Temple–Kato bounds from the top down for a Coulomb-plus-quadratic potential on the half-line

(a) A particle on the half-line x > 0, with ψ(0) = 0, has H = −d²/dx² + V with V = x²/5 − 10/x (ħ²/2m = 1). E₀ < E₁ < … are its levels. Starting from a crude lower bound on E₂, enclose E₁ and then E₀.
(b) As in (a), with V = x²/2 − 10/x.
(c) As in (a), with V = x² − 10/x.

Bounds are rounded outwards (lower ones down, upper ones up), and energy variances are rounded up. Gaps and percentages come from the rounded numbers as printed.

(a) Writing ψ = xf(x) makes f a radial function in 3 dimensions, with ∇²f = f″ + 2f′/x and weight x².

The Coulomb potential V₀ = −12/x has levels eₙ = −36/(n + 1)². Since
  x(V − V₀ − 5/3) = x³/5 − 5x/3 + 2 = (x − 5/3)²(x/5 + 2/3) + 4/27 ≥ 0
min–max gives E₂ ≥ −4 + 5/3 = −7/3.

Write η for a state's mean energy and σ² for its variance. For χ = (x − 2/5)φ with φ = e^(−5x/2), (H + 6)χ = (x³/5 − 2x²/25 − x/4 + 1/10)φ. Averaging over the normalized φ², ⟨xⁿ⁺¹⟩/⟨xⁿ⟩ = (n + 3)/5, so ⟨x⟩ = 3/5, ⟨x²⟩ = 12/25, ⟨x³⟩ = 12/25, ⟨x⁴⟩ = 72/125, ⟨x⁵⟩ = 504/625 and ⟨x⁶⟩ = 4032/3125. Then
  ‖χ‖² = ⟨x² − 4x/5 + 4/25⟩ = 12/25 − 12/25 + 4/25 = 4/25
  (χ, (H + 6)χ) = ⟨x⁴/5 − 4x³/25 − 109x²/500 + x/5 − 1/25⟩ = 72/625 − 48/625 − 327/3125 + 3/25 − 1/25 = 43/3125
  ‖(H + 6)χ‖² = ⟨x⁶/25 − 4x⁵/125 − 117x⁴/1250 + 2x³/25 + 93x²/2000 − x/20 + 1/100⟩ = 4032/78125 − 2016/78125 − 4212/78125 + 24/625 + 279/12500 − 3/100 + 1/100 = 3941/312500
so η₁ = −6 + (43/3125)/(4/25) = −2957/500 and σ₁² = (3941/312500)/(4/25) − (43/500)² < 0.0715. As (H − E₁)(H + 7/3) ≥ 0, E₁ ≥ −2957/500 − 0.0715/(−7/3 + 2957/500) > −5.933969.

Now E₁ ≥ −6 serves in Temple's inequality for the lowest level. For f = φ = e^(−5x), (H + 25)f = (x²/5)φ. Averaging over the normalized φ², ⟨xⁿ⁺¹⟩/⟨xⁿ⟩ = (n + 3)/10, so ⟨x²⟩ = 3/25 and ⟨x⁴⟩ = 9/250. Then
  (f, (H + 25)f) = ⟨x²/5⟩ = 3/125
  ‖(H + 25)f‖² = ⟨x⁴/25⟩ = 9/6250
so η = −25 + 3/125 = −3122/125 and σ² = 9/6250 − (3/125)² = 27/31250. Thus E₀ ≥ −3122/125 − (27/31250)/(−6 + 3122/125) > −24.976046.

Since E₀ ≤ −3122/125, also (H + 3122/125)(H − E₁) ≥ 0, and χ gives Kato's E₁ ≤ −2957/500 + 0.0715/(−2957/500 + 3122/125) < −5.910249.

So −24.976046 ≤ E₀ ≤ −24.976000, a gap of 0.00018% of the kinetic energy (25.0). Numerically (uncertified) E₀ ≈ −24.9760410. On the same scale the lower bound misses it by under 0.0001%, and the upper by 0.00016%. The interval −5.933969 ≤ E₁ ≤ −5.910249, around the numerical −5.9298601, is 0.12% of the numerical spacing.

(b) The Coulomb potential V₀ = −12/x has levels eₙ = −36/(n + 1)². Since
  x(V − V₀ − 7/3) = x³/2 − 7x/3 + 2 = (x − 5/4)²(x/2 + 5/4) + x/96 + 3/64 ≥ 0
min–max gives E₂ ≥ −4 + 7/3 = −5/3.

For χ = (x − 2/5)φ with φ = e^(−5x/2), (H + 5)χ = (x³/2 − x²/5 − 5x/4 + 1/2)φ. Averaging over the normalized φ², ⟨xⁿ⁺¹⟩/⟨xⁿ⟩ = (n + 3)/5, so ⟨x⟩ = 3/5, ⟨x²⟩ = 12/25, ⟨x³⟩ = 12/25, ⟨x⁴⟩ = 72/125, ⟨x⁵⟩ = 504/625 and ⟨x⁶⟩ = 4032/3125. Then
  ‖χ‖² = ⟨x² − 4x/5 + 4/25⟩ = 12/25 − 12/25 + 4/25 = 4/25
  (χ, (H + 5)χ) = ⟨x⁴/2 − 2x³/5 − 117x²/100 + x − 1/5⟩ = 36/125 − 24/125 − 351/625 + 3/5 − 1/5 = −41/625
  ‖(H + 5)χ‖² = ⟨x⁶/4 − x⁵/5 − 121x⁴/100 + x³ + 109x²/80 − 5x/4 + 1/4⟩ = 1008/3125 − 504/3125 − 2178/3125 + 12/25 + 327/500 − 3/4 + 1/4 = 1229/12500
so η₁ = −5 + (−41/625)/(4/25) = −541/100 and σ₁² = (1229/12500)/(4/25) − (41/100)² = 279/625. As (H − E₁)(H + 5/3) ≥ 0, E₁ ≥ −541/100 − (279/625)/(−5/3 + 541/100) > −5.529253.

Now E₁ ≥ −6 serves in Temple's inequality for the lowest level. For f = φ = e^(−5x), (H + 25)f = (x²/2)φ. Averaging over the normalized φ², ⟨xⁿ⁺¹⟩/⟨xⁿ⟩ = (n + 3)/10, so ⟨x²⟩ = 3/25 and ⟨x⁴⟩ = 9/250. Then
  (f, (H + 25)f) = ⟨x²/2⟩ = 3/50
  ‖(H + 25)f‖² = ⟨x⁴/4⟩ = 9/1000
so η = −25 + 3/50 = −1247/50 and σ² = 9/1000 − (3/50)² = 27/5000. Thus E₀ ≥ −1247/50 − (27/5000)/(−6 + 1247/50) > −24.940286.

Since E₀ ≤ −1247/50, also (H + 1247/50)(H − E₁) ≥ 0, and χ gives Kato's E₁ ≤ −541/100 + (279/625)/(−541/100 + 1247/50) = −3771/700 < −5.387142.

So −24.940286 ≤ E₀ ≤ −24.940000, a gap of 0.0011% of the kinetic energy (25.1). Numerically (uncertified) E₀ ≈ −24.9402538. On the same scale the lower bound misses it by 0.00013%, and the upper by 0.0010%. The interval −5.529253 ≤ E₁ ≤ −5.387142, around the numerical −5.4922946, is 0.73% of the numerical spacing.

(c) The Coulomb potential V₀ = −14/x has levels eₙ = −49/(n + 1)². Since
  x(V − V₀ − 14/3) = x³ − 14x/3 + 4 = (x − 5/4)²(x + 5/2) + x/48 + 3/32 ≥ 0
min–max gives E₂ ≥ −49/9 + 14/3 = −7/9.

For χ = (x − 2/5)φ with φ = e^(−5x/2), (H + 5)χ = (x³ − 2x²/5 − 5x/4 + 1/2)φ. Averaging over the normalized φ², ⟨xⁿ⁺¹⟩/⟨xⁿ⟩ = (n + 3)/5, so ⟨x⟩ = 3/5, ⟨x²⟩ = 12/25, ⟨x³⟩ = 12/25, ⟨x⁴⟩ = 72/125, ⟨x⁵⟩ = 504/625 and ⟨x⁶⟩ = 4032/3125. Then
  ‖χ‖² = ⟨x² − 4x/5 + 4/25⟩ = 12/25 − 12/25 + 4/25 = 4/25
  (χ, (H + 5)χ) = ⟨x⁴ − 4x³/5 − 109x²/100 + x − 1/5⟩ = 72/125 − 48/125 − 327/625 + 3/5 − 1/5 = 43/625
  ‖(H + 5)χ‖² = ⟨x⁶ − 4x⁵/5 − 117x⁴/50 + 2x³ + 93x²/80 − 5x/4 + 1/4⟩ = 4032/3125 − 2016/3125 − 4212/3125 + 24/25 + 279/500 − 3/4 + 1/4 = 3941/12500
so η₁ = −5 + (43/625)/(4/25) = −457/100 and σ₁² = (3941/12500)/(4/25) − (43/100)² = 1116/625. As (H − E₁)(H + 7/9) ≥ 0, E₁ ≥ −457/100 − (1116/625)/(−7/9 + 457/100) > −5.04086.

Now E₁ ≥ −11/2 serves in Temple's inequality for the lowest level. For f = φ = e^(−5x), (H + 25)f = x²φ. Averaging over the normalized φ², ⟨xⁿ⁺¹⟩/⟨xⁿ⟩ = (n + 3)/10, so ⟨x²⟩ = 3/25 and ⟨x⁴⟩ = 9/250. Then
  (f, (H + 25)f) = ⟨x²⟩ = 3/25
  ‖(H + 25)f‖² = ⟨x⁴⟩ = 9/250
so η = −25 + 3/25 = −622/25 and σ² = 9/250 − (3/25)² = 27/1250. Thus E₀ ≥ −622/25 − (27/1250)/(−11/2 + 622/25) = −40183/1615 > −24.88112.

Since E₀ ≤ −622/25, also (H + 622/25)(H − E₁) ≥ 0, and χ gives Kato's E₁ ≤ −457/100 + (1116/625)/(−457/100 + 622/25) < −4.48208.

So −24.88112 ≤ E₀ ≤ −24.88000, a gap of 0.0044% of the kinetic energy (25.2). Numerically (uncertified) E₀ ≈ −24.880999. On the same scale the lower bound misses it by 0.00048%, and the upper by 0.0040%. The interval −5.04086 ≤ E₁ ≤ −4.48208, around the numerical −4.834478, is 2.8% of the numerical spacing.